Choosing N-representability conditions beyond P, Q and G: two C–C σ bonds and two C–H σ bonds of cycloheptatriene with its C7–H15 bond stretched to 2.55 Å

Cycloheptatriene (C₇H₈, SMILES C1=CC=CC=CC1, with its heavy atoms numbered from the left), with its C7–H15 bond stretched from 1.09 to 2.55 Å. Bond lengths in Å: C6–C7, C1–C7 1.50; C7–H14 1.09. We keep 8 electrons in 8 atom-centred combinations of RHF/6-31G orbitals, and freeze the other 42. They are 1 = sp(C1→C7), 2 = sp(C7→C1), 3 = sp(C6→C7), 4 = sp(C7→C6), 5 = sp(C7→H14), 6 = s(H14), 7 = sp(C7→H15), 8 = s(H15).

H = Σ h_pq E_pq + ½ Σ (pq|rs)(E_pq E_rs − δ_qr E_ps), where E_pq = a_p†a_q + b_p†b_q, and a and b annihilate up and down electrons. Our bounds are for this finite model, defined by these rounded integrals, with h_pq = h_qp, (pq|rs) = (qp|rs) = (rs|pq) and all others zero. Repulsion integrals under 15 were replaced by their mean field. All energies are in millihartree.
h11 = −2765, h22 = −3570, h33 = −2765, h44 = −3570, h55 = −3625, h66 = −2632, h77 = −3198, h88 = −1841, h12 = −472, h13 = −65, h14 = −84, h15 = −59, h16 = −57, h17 = 31, h18 = −6, h23 = −84, h24 = −76, h25 = −69, h26 = −87, h27 = 11, h28 = 1, h34 = −472, h35 = −59, h36 = −57, h37 = 31, h38 = −6, h45 = −69, h46 = −87, h47 = 11, h48 = 1, h56 = −378, h57 = 40, h58 = −1, h67 = 2, h68 = −17, h78 = 6
(11|11) = 812, (11|22) = 500, (11|33) = 273, (11|44) = 372, (11|55) = 372, (11|66) = 261, (11|77) = 352, (11|88) = 178, (22|22) = 805, (22|33) = 372, (22|44) = 640, (22|55) = 648, (22|66) = 371, (22|77) = 555, (22|88) = 211, (33|33) = 812, (33|44) = 500, (33|55) = 372, (33|66) = 261, (33|77) = 352, (33|88) = 178, (44|44) = 805, (44|55) = 648, (44|66) = 371, (44|77) = 555, (44|88) = 211, (55|55) = 819, (55|66) = 498, (55|77) = 561, (55|88) = 210, (66|66) = 817, (66|77) = 342, (66|88) = 171, (77|77) = 551, (77|88) = 243, (88|88) = 574
(24|24) = 63, (25|25) = 65, (27|27) = 53, (45|45) = 65, (47|47) = 53, (57|57) = 58
(11|12) = 15, (11|14) = −21, (11|15) = −26, (11|17) = −23, (11|24) = 26, (11|25) = 21, (11|26) = 16, (11|45) = −27, (11|47) = −17, (11|57) = −23, (22|12) = 16, (22|23) = 20, (22|24) = 27, (22|25) = 24, (22|26) = 25, (22|35) = 16, (22|45) = −39, (22|46) = 21, (22|47) = −19, (22|56) = −22, (22|57) = −26, (22|67) = 15, (22|78) = −24, (33|23) = −21, (33|24) = 26, (33|25) = −27, (33|27) = −17, (33|34) = 15, (33|35) = −26, (33|37) = −23, (33|45) = 21, (33|46) = 16, (33|57) = −23, (44|14) = 20, (44|15) = 16, (44|24) = 27, (44|25) = −39, (44|26) = 21, (44|27) = −19, (44|34) = 16, (44|45) = 24, (44|46) = 25, (44|56) = −22, (44|57) = −26, (44|67) = 15, (44|78) = −24, (55|14) = 17, (55|15) = 22, (55|23) = 17, (55|24) = −36, (55|25) = 25, (55|27) = −22, (55|35) = 22, (55|45) = 25, (55|47) = −22, (55|78) = −24, (66|24) = −26, (66|25) = 22, (66|26) = −24, (66|27) = −19, (66|45) = 22, (66|46) = −24, (66|47) = −19, (66|56) = 23, (66|67) = −23, (77|26) = 15, (77|27) = 20, (77|46) = 15, (77|47) = 20, (77|57) = 17, (77|78) = −15
(24|25) = −18, (24|45) = −18, (24|57) = −27, (25|45) = −17, (25|47) = −26, (27|45) = −26, (27|47) = 16, (27|57) = 17, (47|57) = 17

How cheaply can we bound the energy E of the lowest singlet to within 0.7? The variational 2-RDM (two-electron reduced density matrix) lower bound, or bootstrap, is a semidefinite program. Its unknowns are the one- and two-body moments (expectation values), and it minimizes ⟨H⟩ under conditions that the true state meets. The moments that it finds, the minimizer, need not be those of any state. They can be taken real, and averaged over spin rotations. We start with the sum rules ⟨N⟩ = 8, ⟨E_pq N⟩ = 8⟨E_pq⟩ and ⟨S²⟩ = 0, and with ⟨O†O⟩ ≥ 0 for every O that removes two electrons (the P condition), adds two (Q) or moves one (G). At each step we try further conditions, going on to larger ones, up to a limit, if none gains much. We shortlist them by their results, and from that list keep the cheapest that meets the target, or else the cheapest that gains at least half as much as the best.

For orbital 1, say, α1 = a1†a1, β1 = b1†b1, α1′ = 1 − α1, and S1 is its spin. A configuration lists the number of electrons in each orbital. The upper bound comes from a trial state, here the lowest singlet eigenvector, at −15881.34. Its main configurations, with their weights rounded down, are 11111111 16.7%, 11112011 6.9%, 11201111 6.2%, 20111111 6.2%, 02111111 5.6%, 11021111 5.6%. Numbers are computed in floating point unless they are called proved. Proved bounds are rounded outwards. Unproved energies and gains can be off by 1 in their last digit, as we round them so that they add up. Working uses the printed numbers, an expectation value given without working uses the unrounded moments, and a 0 may be a small number rounded.

Step 1. P, Q and G give −15898.26, which leaves a gap of 16.92. We show a few of the moments, rounded, in units of 10⁻⁴. We mostly pick ones that differ a lot from the trial state's, or that a test below depends on.
moment | meaning | trial state | minimizer
S2·S7 | spin correlation of sp(C7→C1) and sp(C7→H15) | 189 | 264
S5·S6 | spin correlation of sp(C7→H14) and s(H14) | −4362 | −4507
S5·S7 | spin correlation of sp(C7→H14) and sp(C7→H15) | 245 | 341
S6·S8 | spin correlation of s(H14) and s(H15) | 225 | 313
S7·S8 | spin correlation of sp(C7→H15) and s(H15) | −6182 | −6230
E42E75 | electrons from sp(C7→C1) to sp(C7→C6) and from sp(C7→H14) to sp(C7→H15) | 43 | 298
E52E74 | electrons from sp(C7→C1) to sp(C7→H14) and from sp(C7→C6) to sp(C7→H15) | 40 | 300
Against the trial state, the minimizer changes the terms of H that move no electrons by −18.9. Among the others, it saves most on moving two electrons from sp(C7→C1) and sp(C7→C6) to sp(C7→H14) and sp(C7→H15) (−2.7), then two electrons from sp(C7→C1) and sp(C7→H14) to sp(C7→C6) and sp(C7→H15) (−2.6), then two electrons from sp(C7→C6) and sp(C7→H14) to sp(C7→C1) and sp(C7→H15) (−2.6).

To find the numbered tests, we scan thousands of simple inequalities at the minimizer, and pick a few that it breaks, favouring short ones with a large estimated gain.

Erdahl's T1 condition is ⟨O†O + OO†⟩ ≥ 0 for any sum O of products of three annihilators. The three-body terms cancel.
(1) This tests the amplitude for moving two electrons from sp(C7→C1) and sp(C6→C7) to s(H14) and sp(C7→H15) with the T1 operators u = a5a6b7, v = a2b3a5 and w = b5a6a7, writing (u,v) for ⟨u†v + vu†⟩.
(u,u) = ⟨α5α6β7 + α5′α6′β7′⟩ = ⟨1 − α5 − α6 − β7 + α5α6 + α5β7 + α6β7⟩ = 10000 − 5517 − 4503 − 4596 + 26 + 2380 + 2212 = 2
(v,v) = ⟨α2β3α5 + α2′β3′α5′⟩ = ⟨1 − α2 − β3 − α5 + α2β3 + α2α5 + β3α5⟩ = 10000 − 4968 − 5063 − 5517 + 2584 + 2731 + 2864 = 2631
(w,w) = ⟨β5α6α7 + β5′α6′α7′⟩ = ⟨1 − β5 − α6 − α7 + β5α6 + β5α7 + α6α7⟩ = 10000 − 5517 − 4503 − 4596 + 3030 + 2380 + 1982 = 2776
(u,v) = ⟨a6†b7†b3a2⟩ = −182
(u,w) = ⟨−a5†b7†b5a7⟩ = 228
(v,w) = 0
For O = 16u + v − w, (O,O) = 256(2) + 2631 + 2776 + 32(−182) − 32(228) − 2(0) = −7201, which is impossible. The trial state gives 4195. Mixing in 7201/11396 ≈ 63% of the trial state would repair it, so alone it can close at most that much of the gap.

T2 is like T1, but for products of a creator followed by two annihilators.
(2) This tests the spins and occupations of sp(C7→H14), sp(C7→H15) and s(H15) with the T2 operators u = b7†a7a8, v = b4†a4a8 and w = b5†a5a8.
(u,u) = ⟨α7β7′α8 + α7′β7α8′⟩ = ⟨β7 − α7β7 + α7α8 − β7α8⟩ = 4596 − 440 + 11 − 4165 = 2
(v,v) = ⟨α4β4′α8 + α4′β4α8′⟩ = ⟨β4 − α4β4 + α4α8 − β4α8⟩ = 4968 − 1983 + 2581 − 2772 = 2794
(w,w) = ⟨α5β5′α8 + α5′β5α8′⟩ = ⟨β5 − α5β5 + α5α8 − β5α8⟩ = 5517 − 2505 + 2853 − 3089 = 2776
(u,v) = ⟨−a4†b7†b4a7⟩ = 176
(u,w) = ⟨−a5†b7†b5a7⟩ = 228
(v,w) = ⟨−a4†b5†b4a5⟩ = 62
For O = 16u − v − w, (O,O) = 256(2) + 2794 + 2776 − 32(176) − 32(228) + 2(62) = −6722, which is impossible. The trial state gives 4088. So alone it can close at most 6722/10810 ≈ 62% of the gap.

Braces limit O to some orbitals. Three sets in braces give the orbitals for each of O's three factors. Doublet or quartet limits O to that spin. We can ask that a few orbitals have a positive reduced density matrix, with only the electron numbers and spins that the other orbitals can complete. Its higher moments are new unknowns, shared with any other condition on those orbitals.
A condition's cost is its number of Lagrange multipliers: one for an equation or inequality, and r(r + 1)/2 for each spin block with r rows, which makes 6304 for P, Q and G. Its least eigenvalue is that of its matrix at the current minimizer, in the moments' units, with a row for each distinct product of operators. Its gain is the rise in the bound when we add it and solve again. A density matrix has a row for each allowed state. Higher moments are chosen to make the least eigenvalue as large as possible, even where kept conditions share them.
To search for good orbitals for a type of condition, we estimate the gains of many choices, solve with up to three of the most promising, and list the best. Other candidates may just take the orbitals of a numbered test. In all we solve with 14 conditions, and list 9.
condition | cost | least eigenvalue | gain
(2) alone | 1 | – | 0.27
(1) alone | 1 | – | 0.54
T1 on {5}{2,6}{3,7} | 46 | −56 | 0.87
density matrix of {5,6,7} | 105 | −3.0 | 0.57
T2 on {4,5,7}†{8}{4,5,7} | 216 | −29 | 0.33
doublet T2 on {1,2,3,4,5,6,7}†{8}{7,8} | 231 | −36 | 0.95
doublet T1 on {3,6}{5,7}{2,4,5} | 253 | −68 | 2.19
quartet T1 on {1,2,3,4,5,6,7} | 630 | −22 | 1.28
T1 on {2,4,5,6,7} | 875 | −58 | 1.96
We keep doublet T1 on {3,6}{5,7}{2,4,5}, and the gap falls to 14.73.

Step 2.
moment | meaning | trial state | minimizer
S1·S2 | spin correlation of sp(C1→C7) and sp(C7→C1) | −4314 | −4443
S2·S7 | spin correlation of sp(C7→C1) and sp(C7→H15) | 189 | 298
S2·S8 | spin correlation of sp(C7→C1) and s(H15) | −220 | −318
S6·S7 | spin correlation of s(H14) and sp(C7→H15) | −263 | −365
E52E74 | electrons from sp(C7→C1) to sp(C7→H14) and from sp(C7→C6) to sp(C7→H15) | 40 | 280

(3) This tests the spins and occupations of sp(C1→C7), sp(C7→C1) and sp(C7→H15) with the T1 operators u = a1a2b7 and v = a1b2a7.
(u,u) = ⟨α1α2β7 + α1′α2′β7′⟩ = ⟨1 − α1 − α2 − β7 + α1α2 + α1β7 + α2β7⟩ = 10000 − 5061 − 4967 − 4597 + 36 + 2448 + 2137 = −4, which is already impossible
(v,v) = ⟨α1β2α7 + α1′β2′α7′⟩ = ⟨1 − α1 − β2 − α7 + α1β2 + α1α7 + β2α7⟩ = 10000 − 5061 − 4967 − 4597 + 2998 + 2266 + 2137 = 2776
(u,v) = ⟨−a2†b7†b2a7⟩ = 199
For O = 17u − v, (O,O) = 289(−4) + 2776 − 34(199) = −5146, which is impossible. The trial state gives 3058.

(4) X = α1 + α2 + α8 − β1 − β2 takes integer values, so X(X − 1) ≥ 0.
⟨½X(X − 1)⟩ = ⟨β1 + β2 − α1β1 + α1α2 − β1α2 − α1β2 + β1β2 + α1α8 − β1α8 − α2β2 + α2α8 − β2α8⟩ = 5061 + 4967 − 2066 + 36 − 2998 − 2998 + 36 + 2742 − 2588 − 1992 + 2578 − 2790 = −12, which is impossible. The trial state gives 27.8.

T2′ extends T2 by letting each of its two squares add its own single annihilators, on any of the same orbitals, to O.
We solve with 24 conditions, and list 12. From a long list like this one we also drop some at random, but never the best of all.
condition | cost | least eigenvalue | gain
density matrix of {1,2,7} | 105 | −3.8 | 0.75
(4) for every choice of orbitals | 168 | – | 0.07
(3) for every choice of orbitals | 336 | – | 0.30
quartet T1 on {1,2,3,4,5,6,7} | 630 | −18 | 1.00
T2 on {2,7,8}†{1,2}{1,7,8} | 681 | −40 | 0.80
T1 on {1,2,4,5,7} | 875 | −52 | 1.88
T1 on {2,4,5,6,7} | 875 | −18 | 0.61
T2′ on {1,2,7,8}†{2,7}{1,2,7} | 898 | −44 | 0.81
density matrix of {1,2,5,7} | 945 | −1.1 | 1.20
quartet T2 on {1,2,4,6,7,8}†{1,3,4,8}{2,3,4,8} | 1830 | −33 | 1.49
density matrices of {1,2,5,7} and {1,2,7,8} | 1890 | −1.2 | 1.52
T1 on {1,2,4,5,6,7} | 2695 | −58 | 3.89
We keep T1 on {1,2,4,5,6,7}, and the gap falls to 10.84.

Step 3.
moment | meaning | trial state | minimizer
S1·S7 | spin correlation of sp(C1→C7) and sp(C7→H15) | −202 | −262
S3·S7 | spin correlation of sp(C6→C7) and sp(C7→H15) | −202 | −263
S6·S7 | spin correlation of s(H14) and sp(C7→H15) | −263 | −331
E24E75 | electrons from sp(C7→C6) to sp(C7→C1) and from sp(C7→H14) to sp(C7→H15) | 43 | 211
E72E54 | electrons from sp(C7→C1) to sp(C7→H15) and from sp(C7→C6) to sp(C7→H14) | 40 | 195

We solve with 11 conditions, and list 7.
condition | cost | least eigenvalue | gain
T1 on {1,2,4,5,7} | 875 | 0.66 | 0.00
T2′ on {3,4,5,7}†{4,8}{3,7,8} | 1695 | −24 | 0.23
density matrices of {3,4,7,8} and {5,6,7,8} | 1890 | −1.3 | 1.00
T1 on {1,2,3,4,5,7} | 2695 | −31 | 1.69
T2 on {3,4,5,6,7,8}†{3,4,7,8}{3,4,7,8} | 5322 | −48 | 0.71
T1 on {1,2,3,4,5,6,7} | 6958 | −39 | 3.79
T2′ on {1,3,4,5,7,8}†{3,5,7,8}{5,6,7,8} | 13458 | −67 | 1.31
The last addition has cut the gain of T1 on {1,2,4,5,7} from 1.88 to 0.00. We keep T1 on {1,2,3,4,5,6,7}, and the gap falls to 7.05.

Step 4.
moment | meaning | trial state | minimizer
S1·S8 | spin correlation of sp(C1→C7) and s(H15) | 163 | 202
S2·S7 | spin correlation of sp(C7→C1) and sp(C7→H15) | 189 | 228
S3·S8 | spin correlation of sp(C6→C7) and s(H15) | 163 | 202
E87 | an electron from sp(C7→H15) to s(H15) | 6906 | 6937
E52E74 | electrons from sp(C7→C1) to sp(C7→H14) and from sp(C7→C6) to sp(C7→H15) | 40 | 120
Against the trial state, the minimizer changes the terms of H that move no electrons by −6.6. Among the others, it saves most on moving an electron from sp(C7→H15) to s(H15) (−1.4), then two electrons from sp(C7→C1) and sp(C7→C6) to sp(C7→H14) and sp(C7→H15) (−0.8), then two electrons from sp(C7→C1) and sp(C7→H14) to sp(C7→C6) and sp(C7→H15) (−0.8).

We solve with 9 conditions, and list 8.
condition | cost | least eigenvalue | gain
quartet T1 | 1596 | −17 | 0.09
density matrices of {1,2,7,8} and {5,6,7,8} | 1890 | −1.4 | 0.68
T1 on {1,2,3,4,5,7} | 2695 | 0.33 | 0.00
T2 on {1,4,5,6,7,8}†{5,7,8}{6,7,8} | 4236 | −58 | 0.29
doublet T2 on {1,2,3,4,5,6,7,8}†{7,8}{2,4,5,7} | 7260 | −58 | 0.85
all of T1 | 15792 | −61 | 2.75
doublet T2 on {1,2,3,4,5,6,7,8}†{2,7,8}{1,2,3,4,6,7} | 32896 | −61 | 1.56
T2′ on {1,2,3,4,6,7,8}†{1,5,7,8}{1,3,5,6,7,8} | 33771 | −87 | 3.26
We keep all of T1, and the gap falls to 4.30.

Step 5.
moment | meaning | trial state | minimizer
S5·S7 | spin correlation of sp(C7→H14) and sp(C7→H15) | 245 | 259
S5·S8 | spin correlation of sp(C7→H14) and s(H15) | −276 | −293
S6·S7 | spin correlation of s(H14) and sp(C7→H15) | −263 | −280
E24E75 | electrons from sp(C7→C6) to sp(C7→C1) and from sp(C7→H14) to sp(C7→H15) | 43 | 106
E42E75 | electrons from sp(C7→C1) to sp(C7→C6) and from sp(C7→H14) to sp(C7→H15) | 43 | 106

We solve with 5 conditions, and list 4.
condition | cost | least eigenvalue | gain
density matrix of {1,2,3,4} | 945 | −0.11 | 0.04
quartet T1 | 1596 | 0 | 0.00
T2 on {2,3,4,5,6,7,8}†{4,5,6,7,8}{3,4,5,6,7,8} | 35700 | −8.8 | 0.05
T2 on {1,2,3,4,5,6,7,8}†{2,4,5,6,7,8}{1,2,4,5,6,7,8} | 88116 | −32 | 0.89
We keep T2 on {1,2,3,4,5,6,7,8}†{2,4,5,6,7,8}{1,2,4,5,6,7,8}, and the gap falls to 3.41.

We stop here, as the conditions have grown too costly.

These five additions cost 113814, and fall short of the target. Leaving out each addition in turn would lose 0.00, 0.00, 0.00, 0.48 and 0.89. For comparison, P, Q and G would leave 4.30 with all of T1 at a cost of 15792, or 0.27 with all of T2′ at a cost of 164856.

For the conditions that we kept, the Lagrange multipliers write H as a constant plus terms with nonnegative expectation values (a sum-of-squares certificate, too long to print). Rounding them and the trial state, checking in exact arithmetic and rounding the result outwards proves −15884.75 ≤ E ≤ −15881.33.
Evaluating the certificate in the trial state shows where the remaining gap is, rounded so as to add up: 0.06 in P, 0.13 in Q, 0.51 in G, 1.26 in all of T1 and 1.45 in T2 on {1,2,3,4,5,6,7,8}†{2,4,5,6,7,8}{1,2,4,5,6,7,8}. The other conditions have under 0.01 each.